Casimir bounds for Mn₁₁ as an 11-site fragment of the simple cubic lattice

Sites 1, 4, 6, 7, 8, 9, 11 are Mn³⁺ (s = 2); sites 2, 3, 5, 10 are Mn²⁺ (s = 5/2). H = Σ J Sᵢ·Sⱼ over 16 bonds (model values, cm⁻¹):
J = 20 on 6–7, 6–9
J = 10 on 2–6, 5–6, 7–10
J = 4 on 1–2, 1–3, 1–5, 2–4, 3–4, 3–8, 5–8, 9–10
J = −4 on 4–9, 6–11, 8–9
Bound E₀, the lowest of its 1.0×10⁸ energies, by splitting H into solvable pieces.

Bounds, including those in the coupled state's steps, are rounded outwards (lower ones down, upper ones up). Gaps, the slack and its shares come from the printed numbers.

If H is a sum of pieces, E₀ is at least the sum of their lowest eigenvalues. S(A) sums the spins on the sites A, so S(A)² = Σ s(s+1) + 2Σ Sᵢ·Sⱼ. Two such spins of sizes a and b, coupled to c (written a ⊗ b → c), have S(A)·S(B) = [c(c+1) − a(a+1) − b(b+1)]/2. Images are under (2 5)(4 8).

Minimizing each bond, E₀ ≥ −8×4×2×(5/2 + 1) − 3×10×2×(5/2 + 1) − 3×4×2×2 − 2×20×2×(2 + 1) = −722. That would need S₆·S(2,5,7,9) = −2×7 − 2×6 = −26, below its minimum −20.

A star is a site with some of its neighbours. A linear program shares the couplings among stars:
  10 S₆·S(2,5,7,9) ≥ −10×2×(9 + 1) = −200
  4 S₁·S(2,3,5) ≥ −4×2×(15/2 + 1) = −68
  4 S₄·S(2,3) ≥ −4×2×(5 + 1) = −48; likewise S₈·S(3,5)
  6 S₆·S(7,9) ≥ −6×2×(4 + 1) = −60
  4 S₇·S(6,10) ≥ −4×2×(9/2 + 1) = −44
  4 S₉·S(6,10) ≥ −4×2×(9/2 + 1) = −44
  −4 S₄·S₉ ≥ −4×2×2 = −16; likewise S₈·S₉
  −4 S₆·S₁₁ ≥ −4×2×2 = −16
  6 S₇·S₁₀ ≥ −6×2×(5/2 + 1) = −42
Pairs in several pieces get their full J: 10 + 6 + 4 = 20 on 6–7, 6–9; 6 + 4 = 10 on 7–10 (and pairs equivalent by symmetry). So E₀ ≥ −200 − 68 − 2×48 − 60 − 44 − 44 − 2×16 − 16 − 42 = −602. Bicliques such as S(1,4)·S(2,3) gain nothing.

S(A)², S(B)² and S(A)·S(B) commute, so mixed pieces are solvable too, bonded or not:
  4 S₁·S(2,3,5) ≥ −4×2×(15/2 + 1) = −68
  10 S₆·S(2,7,9) + 1.55 S(2,7,9)² is least at 2 ⊗ 11/2 → 7/2: 10×(−13) + 1.55×35.75 = −74.5875 [2 images]
  4 S₃·S(4,8) ≥ −4×(5/2)×(4 + 1) = −50
  −3.1 S₉·S(2,4) + 2 S(2,4)² is least at 2 ⊗ 3/2 → 7/2: −3.1×3 + 2×3.75 = −1.8 [2 images]
  4 S₁₀·S(7,9) − 3.1 S(7,9)² is least at 5/2 ⊗ 4 → 3/2: 4×(−12.5) − 3.1×20 = −112
  −3.1 S₂·S₇ ≥ −3.1×(5/2)×2 = −15.5; likewise S₅·S₇
  −0.9 S₄·S₉ ≥ −0.9×2×2 = −3.6; likewise S₈·S₉
  −4 S₆·S₁₁ ≥ −4×2×2 = −16
  6 S₇·S₁₀ ≥ −6×2×(5/2 + 1) = −42
Pairs in several pieces get their full J: 3.1 − 3.1 = 0 on 2–7, 2–9; −0.9 − 3.1 = −4 on 4–9; 2×10 = 20 on 6–7, 6–9; 2×3.1 − 6.2 = 0 on 7–9; 6 + 4 = 10 on 7–10 (and pairs equivalent by symmetry). Subtract the squares' s(s+1) terms, 4×6 + 7.1×8.75 = 86.125. So E₀ ≥ −68 − 2×74.5875 − 50 − 2×1.8 − 112 − 2×15.5 − 2×3.6 − 16 − 42 − 86.125 = −565.1.

Any state's mean energy bounds E₀ from above. A collinear state with 2, 3, 5, 7, 9 down frustrates 4–9, 8–9 and gives −2×80 − 3×50 − 8×20 − 16 + 2×16 = −454. In a coupled state Sᵢ acts as gᵢS(A) (projection theorem), with g = 1 at first. Joining A to B adds the energy K times the product S(A)·S(B), where K = Σ J gᵢgⱼ over the bonds between them:
  Align S(1,4,8) to 6: g = 1/3.
  Align S(2,5) to 5: g = 1/2.
  Align S(6,10,11) to 13/2: g = 4/13 for s = 2 and 5/13 for s = 5/2, inner bonds −4×4 = −16.
  Align S(7,9) to 4: g = 1/2.
  S(6,10,11) with S(7,9), 13/2 ⊗ 4 → 5/2: product (8.75 − 48.75 − 20)/2 = −30, K = 2×20×(4/13)×(1/2) + 10×(5/13)×(1/2) + 4×(5/13)×(1/2) = 115/13, energy −3450/13; g scales by (48.75 − 30)/8.75 = 15/7 and −8/7.
  S(1,4,8) with S₃, 6 ⊗ 5/2 → 7/2: product (15.75 − 42 − 8.75)/2 = −17.5, K = 3×4×(1/3) = 4, energy −70; g scales by (42 − 17.5)/15.75 = 14/9 and −5/9.
  S(1,3,4,8) with S(6,7,9,10,11), 7/2 ⊗ 5/2 → 6: product (42 − 15.75 − 8.75)/2 = 8.75, K = −2×4×(−4/7)×(14/27) = 64/27, energy 560/27; g scales by (15.75 + 8.75)/42 = 7/12 and 5/12.
  S(1,3,4,6…11) with S(2,5), 6 ⊗ 5 → 1: product (2 − 42 − 30)/2 = −35, K = 4×4×(49/162)×(1/2) + 2×10×(25/91)×(1/2) > 5.1670, energy < −180.84.
So E₀ ≤ −16 − 3450/13 − 70 + 560/27 − 180.84 < −511.48, with S = 1.

method | certified E₀ | relative gap to −520.99
16 bonds | ≥ −722.00 | 39%
+ 63 stars | ≥ −602.00 | 16%
+ 7 bicliques | ≥ −602.00 | 16%
13 pieces as above | ≥ −565.10 | 8.5%
best mixed pieces found on pairs, ≤ 6 connected sites, stars or bicliques (0.6 s) | ≥ −552.44 | 6.0%
SDP, ⟨O†O⟩ ≥ 0 for O linear in the spins (39 moments, <0.1 s) | ≥ −670.80 | 29%
SDP, O quadratic (955 moments, 0.6 s) | ≥ −523.17 | 0.42%
collinear | ≤ −454.00 | 13%
coupled | ≤ −511.48 | 1.8%
matrix-product state (80 multiplets kept, S = 1, 2 s) | ≤ −520.99 | 0

Uncertified ⟨Sᵢ·Sⱼ⟩, averaged over images, in the matrix-product state (coupled state in brackets): −5.55 (−5.29) on 1–2, −5.24 (−5.83) on 1–3, −5.32 (−5.29) on 2–4, −4.86 (−4.81) on 2–6, −5.93 (−5.83) on 3–4, −1.70 (−2.59) on 4–9, −4.53 (−4.62) on 6–7, −4.58 (−4.62) on 6–9, 3.88 (4.00) on 6–11, −6.12 (−5.77) on 7–10, −5.81 (−5.77) on 9–10. The last split's slack, −520.99 + 565.1 = 44.11, divides among its pieces by how far their means in that state (from unrounded correlations) exceed their minima:
piece | mean | minimum | share with images
−0.9 S₄·S₉ | 1.5 | −3.6 | 23%
10 S₆·S(2,7,9) + 1.55 S(2,7,9)² | −70.3 | −74.5875 | 19%
−3.1 S₉·S(2,4) + 2 S(2,4)² | 1.6 | −1.8 | 15%
6 S₇·S₁₀ | −36.7 | −42 | 12%
−3.1 S₂·S₇ | −13.3 | −15.5 | 10%
4 S₁₀·S(7,9) − 3.1 S(7,9)² | −109.0 | −112 | 7%
4 S₁·S(2,3,5) | −65.4 | −68 | 6%
4 S₃·S(4,8) | −47.5 | −50 | 6%
−4 S₆·S₁₁ | −15.51 | −16 | 1%
Rounding makes the shares total 99%.